Frustration among ten commuting Pauli strings on five qubits

Each site has a spin ½ with Pauli matrices X, Y, Z, and a string is a product of these. Using the relations among its commuting terms, find the lowest eigenvalue E₀ of
  (a) H = −Y₁X₂ − X₄X₅ − Z₁Y₂Y₃ − 2X₁Z₂Y₃ − X₂X₃X₄ − 2X₂X₃X₅ − 2Y₃Y₄Z₅ − X₁Y₂Z₃X₅ + Y₁X₂X₄X₅ + 2Y₁Z₃Z₄Z₅
  (b) H = −3Y₁Z₂ + X₄X₅ + 3Y₁X₃X₄ + 2Y₁X₃X₅ − Z₂X₃X₄ − Y₃Y₄Z₅ − Y₃Z₄Y₅ − X₁Y₂Z₃X₄ − Y₁Z₃Z₄Z₅ − Z₂Z₃Y₄Y₅
  (c) H = −2X₁X₂ + 4X₄Y₅ + 3Z₁Y₂Y₃ + 3X₁X₃X₄ + 5X₂X₃X₄ − 5X₂X₃Y₅ + 4Y₃Z₄X₅ + 4Y₁Y₂Z₃X₄ − 4Z₁Y₂Y₄Z₅ + 4X₁Z₃Y₄X₅
  (d) H = Z₁X₂ + 2X₄Z₅ + 2X₁Y₂Y₃ − 2Z₁Z₃X₄ − Z₁Z₃Z₅ + 2X₂Z₃Z₅ − 3Y₃Y₄X₅ − 3Y₃Z₄Y₅ − 3Y₁Y₂X₃Z₅ + 2X₂X₃Y₄Y₅

(a) Give each string the sign that H favours: g₁ = Y₁X₂, g₂ = X₄X₅, g₃ = Z₁Y₂Y₃, g₄ = X₁Z₂Y₃, g₅ = X₂X₃X₄, g₆ = X₂X₃X₅, g₇ = Y₃Y₄Z₅, g₈ = X₁Y₂Z₃X₅, g₉ = −Y₁X₂X₄X₅, g₁₀ = −Y₁Z₃Z₄Z₅. With the projectors uₖ = (1 − gₖ)/2,
  H = −14 + 2u₁ + 2u₂ + 2u₃ + 4u₄ + 2u₅ + 4u₆ + 4u₇ + 2u₈ + 2u₉ + 4u₁₀.

Where a product is −1, at least one factor is −1. Among the frustrated products are
  g₁g₃g₄ = (−X₁Z₂Y₃)(X₁Z₂Y₃) = −1, so u₁ + u₃ + u₄ ≥ 1
  g₆g₇g₉g₁₀ = (X₂Z₃Y₄Y₅)(−Y₁X₂X₄X₅)(−Y₁Z₃Z₄Z₅) = (Y₁Z₃Z₄Z₅)(−Y₁Z₃Z₄Z₅) = −1, so u₆ + u₇ + u₉ + u₁₀ ≥ 1
With weights 2 and 2 they add up to 2u₁ + 2u₃ + 2u₄ + 2u₆ + 2u₇ + 2u₉ + 2u₁₀ ≥ 4. No coefficient exceeds H's, so E₀ ≥ −14 + 4 = −10.

The strings g₁, g₂, g₃, g₅ and g₇ are independent, so some state has g₁ = g₂ = g₅ = g₇ = 1, g₃ = −1. In it
  g₄ = −g₁g₃ = 1
  g₆ = g₂g₅ = 1
  g₈ = −g₁g₂g₃g₅ = 1
  g₉ = −g₁g₂ = −1
  g₁₀ = g₁g₅g₇ = 1
It pays for g₃ and g₉, and has energy −14 + 2 + 2 = −10. The bounds meet, so E₀ = −10.

(b) Let g₁ = Y₁Z₂, g₂ = −X₄X₅, g₃ = −Y₁X₃X₄, g₄ = −Y₁X₃X₅, g₅ = Z₂X₃X₄, g₆ = Y₃Y₄Z₅, g₇ = Y₃Z₄Y₅, g₈ = X₁Y₂Z₃X₄, g₉ = Y₁Z₃Z₄Z₅, g₁₀ = Z₂Z₃Y₄Y₅. Then
  H = −15 + 6u₁ + 2u₂ + 6u₃ + 4u₄ + 2u₅ + 2u₆ + 2u₇ + 2u₈ + 2u₉ + 2u₁₀.

Among the frustrated products are
  g₁g₃g₅ = (−Z₂X₃X₄)(Z₂X₃X₄) = −1, so u₁ + u₃ + u₅ ≥ 1
  g₂g₃g₄ = (Y₁X₃X₅)(−Y₁X₃X₅) = −1, so u₂ + u₃ + u₄ ≥ 1
  g₂g₆g₇ = (−Y₃Z₄Y₅)(Y₃Z₄Y₅) = −1, so u₂ + u₆ + u₇ ≥ 1
  g₁g₃g₇g₁₀ = (−Z₂X₃X₄)(Y₃Z₄Y₅)(Z₂Z₃Y₄Y₅) = (−Z₂Z₃Y₄Y₅)(Z₂Z₃Y₄Y₅) = −1, so u₁ + u₃ + u₇ + u₁₀ ≥ 1
  g₁g₄g₆g₁₀ = (−Z₂X₃X₅)(Y₃Y₄Z₅)(Z₂Z₃Y₄Y₅) = (−Z₂Z₃Y₄Y₅)(Z₂Z₃Y₄Y₅) = −1, so u₁ + u₄ + u₆ + u₁₀ ≥ 1
With weights 2, 1, 1, 1 and 1 they add up to 4u₁ + 2u₂ + 4u₃ + 2u₄ + 2u₅ + 2u₆ + 2u₇ + 2u₁₀ ≥ 6, so E₀ ≥ −15 + 6 = −9.

The strings g₁, g₂, g₃, g₆ and g₈ are independent, so some state has g₁ = g₃ = g₆ = g₈ = 1, g₂ = −1. In it
  g₄ = −g₂g₃ = 1
  g₅ = −g₁g₃ = −1
  g₇ = −g₂g₆ = 1
  g₉ = g₃g₆ = 1
  g₁₀ = g₁g₂g₃g₆ = −1
It pays for g₂, g₅ and g₁₀, and has energy −15 + 2 + 2 + 2 = −9. The bounds meet, so E₀ = −9.

(c) Let g₁ = X₁X₂, g₂ = −X₄Y₅, g₃ = −Z₁Y₂Y₃, g₄ = −X₁X₃X₄, g₅ = −X₂X₃X₄, g₆ = X₂X₃Y₅, g₇ = −Y₃Z₄X₅, g₈ = −Y₁Y₂Z₃X₄, g₉ = Z₁Y₂Y₄Z₅, g₁₀ = −X₁Z₃Y₄X₅. Then
  H = −38 + 4u₁ + 8u₂ + 6u₃ + 6u₄ + 10u₅ + 10u₆ + 8u₇ + 8u₈ + 8u₉ + 8u₁₀.

Among the frustrated products are
  g₄g₇g₁₀ = (X₁Z₃Y₄X₅)(−X₁Z₃Y₄X₅) = −1, so u₄ + u₇ + u₁₀ ≥ 1
  g₁g₃g₅g₈ = (−Y₁Z₂Y₃)(−X₂X₃X₄)(−Y₁Y₂Z₃X₄) = (Y₁Y₂Z₃X₄)(−Y₁Y₂Z₃X₄) = −1, so u₁ + u₃ + u₅ + u₈ ≥ 1
  g₁g₅g₇g₁₀ = (−X₁X₃X₄)(−Y₃Z₄X₅)(−X₁Z₃Y₄X₅) = (X₁Z₃Y₄X₅)(−X₁Z₃Y₄X₅) = −1, so u₁ + u₅ + u₇ + u₁₀ ≥ 1
With weights 6, 2 and 2 they add up to 4u₁ + 2u₃ + 6u₄ + 4u₅ + 8u₇ + 2u₈ + 8u₁₀ ≥ 10, so E₀ ≥ −38 + 10 = −28.

The strings g₁, g₂, g₃, g₄ and g₇ are independent, so some state has g₁ = g₄ = −1, g₂ = g₃ = g₇ = 1. In it
  g₅ = g₁g₄ = 1
  g₆ = g₁g₂g₄ = 1
  g₈ = −g₃g₄ = 1
  g₉ = g₂g₃g₇ = 1
  g₁₀ = −g₄g₇ = 1
It pays for g₁ and g₄, and has energy −38 + 4 + 6 = −28. The bounds meet, so E₀ = −28.

(d) Let g₁ = −Z₁X₂, g₂ = −X₄Z₅, g₃ = −X₁Y₂Y₃, g₄ = Z₁Z₃X₄, g₅ = Z₁Z₃Z₅, g₆ = −X₂Z₃Z₅, g₇ = Y₃Y₄X₅, g₈ = Y₃Z₄Y₅, g₉ = Y₁Y₂X₃Z₅, g₁₀ = −X₂X₃Y₄Y₅. Then
  H = −21 + 2u₁ + 4u₂ + 4u₃ + 4u₄ + 2u₅ + 4u₆ + 6u₇ + 6u₈ + 6u₉ + 4u₁₀.

Among the frustrated products are
  g₃g₅g₉ = (−Y₁Y₂X₃Z₅)(Y₁Y₂X₃Z₅) = −1, so u₃ + u₅ + u₉ ≥ 1
  g₁g₂g₄g₆ = (Z₁X₂X₄Z₅)(Z₁Z₃X₄)(−X₂Z₃Z₅) = (X₂Z₃Z₅)(−X₂Z₃Z₅) = −1, so u₁ + u₂ + u₄ + u₆ ≥ 1
With weights 2 and 2 they add up to 2u₁ + 2u₂ + 2u₃ + 2u₄ + 2u₅ + 2u₆ + 2u₉ ≥ 4, so E₀ ≥ −21 + 4 = −17.

The strings g₁, g₂, g₃, g₄ and g₇ are independent, so some state has g₁ = −1, g₂ = g₃ = g₄ = g₇ = 1. In it
  g₅ = −g₂g₄ = −1
  g₆ = −g₁g₂g₄ = 1
  g₈ = g₂g₇ = 1
  g₉ = g₂g₃g₄ = 1
  g₁₀ = −g₁g₂g₄g₇ = 1
It pays for g₁ and g₅, and has energy −21 + 2 + 2 = −17. The bounds meet, so E₀ = −17.